The anatomy of a DQG certificate for cyanamide (H₂NCN), (8e, 8o)

The model geometry is Cs, with these bond lengths in Å: C–N1 1.33; C–N2 1.16; N1–H1, N1–H2 1.01. Angles: N1–C–N2 180°, H1–N1–C 118°, H1–N1–H2 116°. H is the Coulomb Hamiltonian of 8 electrons in the 8 natural orbitals of a ¹A′ CASSCF/cc-pVDZ solution, with 7 inner orbitals (7 a′) kept full. This finite model is defined by its integrals in double precision, and its lower bounds say nothing about the continuum.

Orbitals (Cs labels; main atomic weights):
1 (a′): σ(N–H); N1 2p 39%, H 1s 33%
2 (a″): σ(N–H); N1 2p 61%, H 1s 35%
3 (a′): π(C–N2); N2 2p 60%, C 2p 36%
4 (a″): π(C–N2); N2 2p 52%, C 2p 46%
5 (a″): π*(C–N2); C 2p 49%, N2 2p 48%
6 (a′): π*(C–N2); C 2p 52%, N2 2p 40%
7 (a′): σ*(N–H); H 1s 55%, N1 2s 22%, non-valence 10%
8 (a″): σ*(N–H); H 1s 58%, N1 2p 35%

The determinant Φ with occupations |22220000⟩ lies at −147.9210 hartree. E is H's lowest singlet eigenvalue, in millihartree (mEh) from there, and −E will be called the correlation energy. Which spin and symmetry blocks of the D, Q and G conditions carry the lower bound, and which squares hold its slack?

Energy bounds are rounded outwards (lower ones down, upper ones up). The gaps and percentages that follow come from the printed numbers, except the channels' shares in Φ and Ψ, which are rounded to add up to 100%.

⟨H⟩ is linear in the one- and two-electron density matrices (the moments), so its minimum under conditions that every state obeys is a lower bound, here certified in interval arithmetic. The minimizing moments are called the optimum. With annihilators a, occupations n = a†a and their total N, ⟨B†B⟩ ≥ 0 for any linear combination B of monomials aa (D), a†a† (Q) or a†a (G). For aaa (T1) or a†aa (T2), the three-electron terms cancel in ⟨B†B + BB†⟩ ≥ 0. T2′ is ⟨B†B + CC†⟩ ≥ 0, where C is of type a†aa and B adds single annihilators to it. The moments are spin-invariant, and obey the sum rules ⟨X(N − 8)⟩ = ⟨XS_z⟩ = 0 for X = 1 or a†a. So the 8 electrons form 10 singlet and 18 triplet pairs, as do the 8 holes. The singlet operators are P(p,q) = (a_p↑a_q↓ + a_q↑a_p↓)/√2, P(p,p) = a_p↑a_p↓ and C(p,q) = (a†_p↑a_q↑ + a†_p↓a_q↓)/√2, and the triplets are represented by R(p,q) = a_p↑a_q↑ and M(p,q) = a†_p↑a_q↓. Each condition thus splits into a singlet and a triplet channel, which are matrices with a row for each operator.

Full CI (900 ¹A′ functions) gives a state Ψ with the leading weights |22220000⟩ 0.926, |22111100⟩ 0.021, |22202000⟩ 0.018, |22020200⟩ 0.014, |11220011⟩ 0.0067, |20220002⟩ 0.0039 and occupations 1.983, 1.981, 1.945, 1.938, 0.062, 0.055, 0.018, 0.018. Ψ proves E ≤ −119.054 and is numerically exact, so a lower bound's gap to that is its own slack. DQG gives E ≥ −125.86 in 0.4 s, a gap of 6.806 mEh, or 5.7% of the correlation energy.

The multipliers found write H − L = Σ w B†B, with L the bound and w ≥ 0 in mEh, up to the sum rules and the spin average. So in Φ the squares add up to −L = 125.86 mEh. These are the largest, with the leading terms of each normalized B (all such details are uncertified).
block | terms of B that annihilate Φ | its other terms | w | ⟨B†B⟩ in Φ | product
G singlet A′ | 0.61 C(3,6) − 0.60 C(4,5) + 0.17 C(7,7) + … | −0.18 C(5,4) + 0.17 C(6,3) − 0.14 C(4,4) + 0.13 C(1,1) + 0.10 C(2,2) + … | 756 | 0.061 | 46.1
G singlet A′ | 0.32 C(1,7) + 0.32 C(7,7) + 0.29 C(8,8) + … | 0.30 C(1,1) − 0.29 C(3,3) − 0.29 C(4,4) + 0.28 C(2,2) + 0.07 C(5,4) + … | 1783 | 0.014 | 25.0
G singlet A′ | 0.64 C(1,7) − 0.61 C(2,8) − 0.17 C(4,5) + … | 0.13 C(3,3) − 0.13 C(2,2) − 0.12 C(1,1) + 0.12 C(4,4) + 0.08 C(7,1) + … | 1151 | 0.017 | 19.6
G triplet A′ | 0.71 M(4,5) − 0.67 M(3,6) + … | −0.13 M(5,4) + 0.11 M(6,3) + … | 297 | 0.028 | 8.32
That is 79% of the sum.

In Ψ they add up to the gap, and the bound would be exact if every B annihilated Ψ. These are the largest there.
block | terms of B that annihilate Φ | its other terms | w | ⟨B†B⟩ in Ψ | product
G singlet A′ | 0.61 C(3,6) − 0.60 C(4,5) + 0.17 C(7,7) + … | −0.18 C(5,4) + 0.17 C(6,3) − 0.14 C(4,4) + 0.13 C(1,1) + 0.10 C(2,2) + … | 756 | 0.0014 | 1.06
G singlet A′ | 0.32 C(1,7) + 0.32 C(7,7) + 0.29 C(8,8) + … | 0.30 C(1,1) − 0.29 C(3,3) − 0.29 C(4,4) + 0.28 C(2,2) + 0.07 C(5,4) + … | 1783 | 0.00033 | 0.588
G singlet A′ | 0.70 C(4,5) + 0.69 C(3,6) + … | −0.04 C(4,4) + 0.04 C(3,3) − 0.02 C(6,3) − 0.01 C(5,2) + … | 268 | 0.0016 | 0.429
G singlet A″ | 0.71 C(4,6) − 0.67 C(3,5) − 0.14 C(5,6) + … | 0.01 C(5,3) − 0.01 C(6,4) + … | 270 | 0.0015 | 0.405
That is 36% of the sum.

Each channel's share of those two sums, over all its squares before rounding, and the bound without it:
channel | rows | in Φ | in Ψ | E ≥ without it | factor on the gap
D singlet | 36 | 5% | 4% | −127.82 | ×1.29
D triplet | 28 | < 1% | 3% | −126.03 | ×1.02
Q singlet | 36 | 7% | 8% | −128.79 | ×1.43
Q triplet | 28 | < 1% | 3% | −126.02 | ×1.02
G singlet | 64 | 74% | 68% | −771 | ×95.8
G triplet | 64 | 14% | 14% | −135.04 | ×2.35

Without the G singlet, the optimum violates G, for example on orbitals 3 [π(C–N2)], 6 [π*(C–N2)] and 7 [σ*(N–H)]. Take B₁ = n₃↑, B₂ = n₇↓ and B₃ = n₆↑.
rounded mean of | Ψ | optimum
B₁†B₁ = n₃↑ | 0.972 | 0.503
B₂†B₂ = n₇↓ | 0.009 | 0.488
B₃†B₃ = n₆↑ | 0.027 | 0.470
B₁†B₂ = n₃↑n₇↓ | 0.009 | 0.476
B₁†B₃ = n₃↑n₆↑ | 0.001 | 0.001
B₂†B₃ = n₆↑n₇↓ | 0.000 | 0.467
For B = B₁ − B₂ + B₃, the last column gives ⟨B†B⟩ = 0.503 + 0.488 + 0.470 − 2×0.476 + 2×0.001 − 2×0.467 = −0.423, against 0.992 in Ψ.

Without the G triplet, the optimum violates G, for example on orbitals 3 [π(C–N2)] and 6 [π*(C–N2)]. Take B₁ = a†₃↑a₃↓ and B₂ = a†₆↑a₆↓.
rounded mean of | Ψ | optimum
B₁†B₁ = (1−n₃↑)n₃↓ = n₃↓ − n₃↑n₃↓ | 0.011 | 0.005
B₂†B₂ = (1−n₆↑)n₆↓ = n₆↓ − n₆↑n₆↓ | 0.011 | 0.004
B₁†B₂ = a†₃↓a₃↑a†₆↑a₆↓ = a†₃↓a†₆↑a₆↓a₃↑ | −0.010 | −0.011
In the last column the cross term's size exceeds the Cauchy–Schwarz limit √(0.005×0.004) = 0.004. For B = B₁ + B₂, ⟨B†B⟩ = 0.005 + 0.004 − 2×0.011 = −0.013, against 0.002 in Ψ.

Without the Q singlet, the optimum violates Q, for example on orbitals 4 [π(C–N2)] and 5 [π*(C–N2)]. Take B₁ = a†₅↑a†₅↓ and B₂ = a†₄↑a†₄↓.
rounded mean of | Ψ | optimum
B₁†B₁ = (1−n₅↑)(1−n₅↓) = 1 − n₅↑ − n₅↓ + n₅↑n₅↓ | 0.9579 | 0.9583
B₂†B₂ = (1−n₄↑)(1−n₄↓) = 1 − n₄↑ − n₄↓ + n₄↑n₄↓ | 0.0197 | 0.0199
B₁†B₂ = a₅↓a₅↑a†₄↑a†₄↓ = a†₄↑a†₄↓a₅↓a₅↑ | −0.1347 | −0.1475
In the last column the cross term's size exceeds the Cauchy–Schwarz limit √(0.9583×0.0199) = 0.1381. For B = B₁ + 6B₂, ⟨B†B⟩ = 0.9583 + 36×0.0199 − 12×0.1475 = −0.0953, against 0.0507 in Ψ.

Without the D singlet, the optimum violates D, for example on orbitals 3, 4 [π(C–N2)], 5, 6 [π*(C–N2)] and 8 [σ*(N–H)]. Take B₁ = a₅↓a₄↑, B₂ = a₆↓a₃↑ and B₃ = a₈↓a₈↑.
rounded mean of | Ψ | optimum
B₁†B₁ = n₄↑n₅↓ | 0.0108 | 0.0112
B₂†B₂ = n₃↑n₆↓ | 0.0106 | 0.0106
B₃†B₃ = n₈↑n₈↓ | 0.0048 | 0.0037
B₁†B₂ = a†₄↑a†₅↓a₆↓a₃↑ | 0.0029 | 0.0058
B₁†B₃ = a†₄↑a†₅↓a₈↓a₈↑ | 0.0000 | −0.0064
B₂†B₃ = a†₃↑a†₆↓a₈↓a₈↑ | 0.0000 | 0.0074
For B = B₁ − B₂ + B₃, the last column gives ⟨B†B⟩ = 0.0112 + 0.0106 + 0.0037 − 2×0.0058 − 2×0.0064 − 2×0.0074 = −0.0137, against 0.0204 in Ψ.

Dropping a single symmetry block of G gives these lower bounds, and factors on the gap.
symmetry | rows | singlet | triplet
A′ | 32 | −771 (×95.8) | −134.74 (×2.30)
A″ | 32 | −136.94 (×2.63) | −126.71 (×1.12)

Adding three-index channels to DQG, one at a time:
added | rows | E ≥ | gap closed | seconds
T1 doublet | 168 | −121.98 | 57% | 0.8
T1 quartet | 56 | −124.95 | 13% | 0.5
T2′ doublet | 520 | −119.810 | 89% | 6.5
T2′ quartet | 224 | −122.07 | 56% | 1.1
all four | 968 | −119.809 | 89% | 5.9